Four strictly correlated electrons in a row of three model atoms

On a continuous line, the density ρ is a sum of normalized peaks, with weights 0.5 for exp(−|x|), 1 for exp(−2|x − 3|) and 2.5 for exp(−1.5|x − 6|). Pairs at distance d repel with w = exp(−d/2). V is the least mean repulsion of any plan, a joint distribution of the four positions with density ρ.

Bounds on the repulsion are rounded outwards (lower ones down, upper ones up), but the terms of a sum to the nearest. Gaps come from the printed numbers.

Let N(x) be the mean number to the left of x. For falling, convex w, Seidl's plan is optimal (Colombo, De Pascale and Di Marino): draw t uniformly from (0, 1), and put the electrons where N(x) = t, t + 1, t + 2 and t + 3. It keeps the count in every interval as steady as whole numbers allow. Here the electrons' territories meet at x = 3.00, 5.40 and 6.15.

To bound its energy, cut t into K equal slices. Since w is convex, a pair's mean repulsion in a slice is at least w at its mean distance (Jensen), and at most the chord of w there, drawn across all distances that the positions' ranges allow (w at the least, if they are unbounded). For K = 5, with the chords from unrounded positions:
t | ranges of the positions | mean positions | repulsion ≥ | ≤
0 to 0.2 | −∞ to −0.23, 3.00 to 3.24, 5.40 to 5.62, 6.15 to 6.30 | −1.23, 3.11, 5.51, 6.22 | 0.1142 + 0.0344 + 0.0241 + 0.3012 + 0.2112 + 0.7012 ≥ 1.386 | 1.520
0.2 to 0.4 | −0.23 to 0.85, 3.24 to 3.67, 5.62 to 5.78, 6.30 to 6.49 | 0.25, 3.43, 5.70, 6.39 | 0.2039 + 0.0655 + 0.0464 + 0.3214 + 0.2276 + 0.7082 ≥ 1.573 | 1.603
0.4 to 0.6 | 0.85 to 2.29, 3.67 to 4.48, 5.78 to 5.92, 6.49 to 6.76 | 1.68, 4.06, 5.85, 6.62 | 0.3042 + 0.1243 + 0.0846 + 0.4086 + 0.2780 + 0.6805 ≥ 1.880 | 1.971
0.6 to 0.8 | 2.29 to 2.75, 4.48 to 5.07, 5.92 to 6.03, 6.76 to 7.22 | 2.555, 4.810, 5.973, 6.965 | 0.3238 + 0.1810 + 0.1103 + 0.5591 + 0.3404 + 0.6090 ≥ 2.123 | 2.166
0.8 to 1 | 2.75 to 3.00, 5.07 to 5.40, 6.03 to 6.15, 7.22 to ∞ | 2.8863, 5.2454, 6.0871, 7.8896 | 0.3074 + 0.2018 + 0.0819 + 0.6565 + 0.2666 + 0.4061 ≥ 1.920 | 2.281

Averaging over the slices, with the last upper bound standing for V in gap/V:
K | V ≥ | V ≤ | gap/V | time
1 | 1.69 | 3.77 | 116% | 0.01 s
2 | 1.75 | 2.41 | 37% | 0.02 s
5 | 1.7764 | 1.9082 | 7.4% | 0.03 s
20 | 1.7866 | 1.8029 | 0.91% | 0.1 s
100 | 1.78829 | 1.78993 | 0.092% | 0.5 s
500 | 1.788481 | 1.788658 | 0.0099% | 2 s

The dual certificate is the Kantorovich potential u, whose slope at x is the leftward force from the other electrons when one is at x. With u(−∞) = 0, uncertified and from unrounded positions:
x | ρ | N(x) | the others | u′ | u
−3 | 0.012 | 0.012 | 3.0, 5.4, 6.2 | 0.04 | 0.07
−2 | 0.034 | 0.034 | 3.0, 5.4, 6.2 | 0.06 | 0.12
−1 | 0.092 | 0.092 | 3.1, 5.5, 6.2 | 0.10 | 0.20
0 | 0.25 | 0.251 | 3.3, 5.7, 6.3 | 0.15 | 0.32
1 | 0.11 | 0.418 | 3.7, 5.8, 6.5 | 0.21 | 0.50
2 | 0.17 | 0.537 | 4.2, 5.9, 6.7 | 0.29 | 0.74
3 | 1.0 | 1.001 | −5.2, 5.4, 6.2 | 0.25 | 1.04
4 | 0.23 | 1.490 | 1.7, 5.8, 6.6 | 0.18 | 1.22
5 | 0.44 | 1.768 | 2.7, 6.0, 7.1 | 0.32 | 1.46
6 | 1.9 | 2.748 | 2.7, 5.0, 7.1 | −0.10 | 1.66
7 | 0.42 | 3.721 | 2.6, 4.9, 6.0 | −0.53 | 1.20
8 | 0.093 | 3.938 | 2.9, 5.3, 6.1 | −0.36 | 0.75
9 | 0.021 | 3.986 | 3.0, 5.4, 6.1 | −0.23 | 0.45

Moving the peaks, with their shapes fixed (K = 200):
centres | V ≥ | V ≤
0, 1.5, 3 | 2.63220 | 2.63309
0, 2.25, 4.5 | 2.14248 | 2.14321
0, 4.5, 9 | 1.38386 | 1.38442
0, 6, 12 | 1.20051 | 1.20106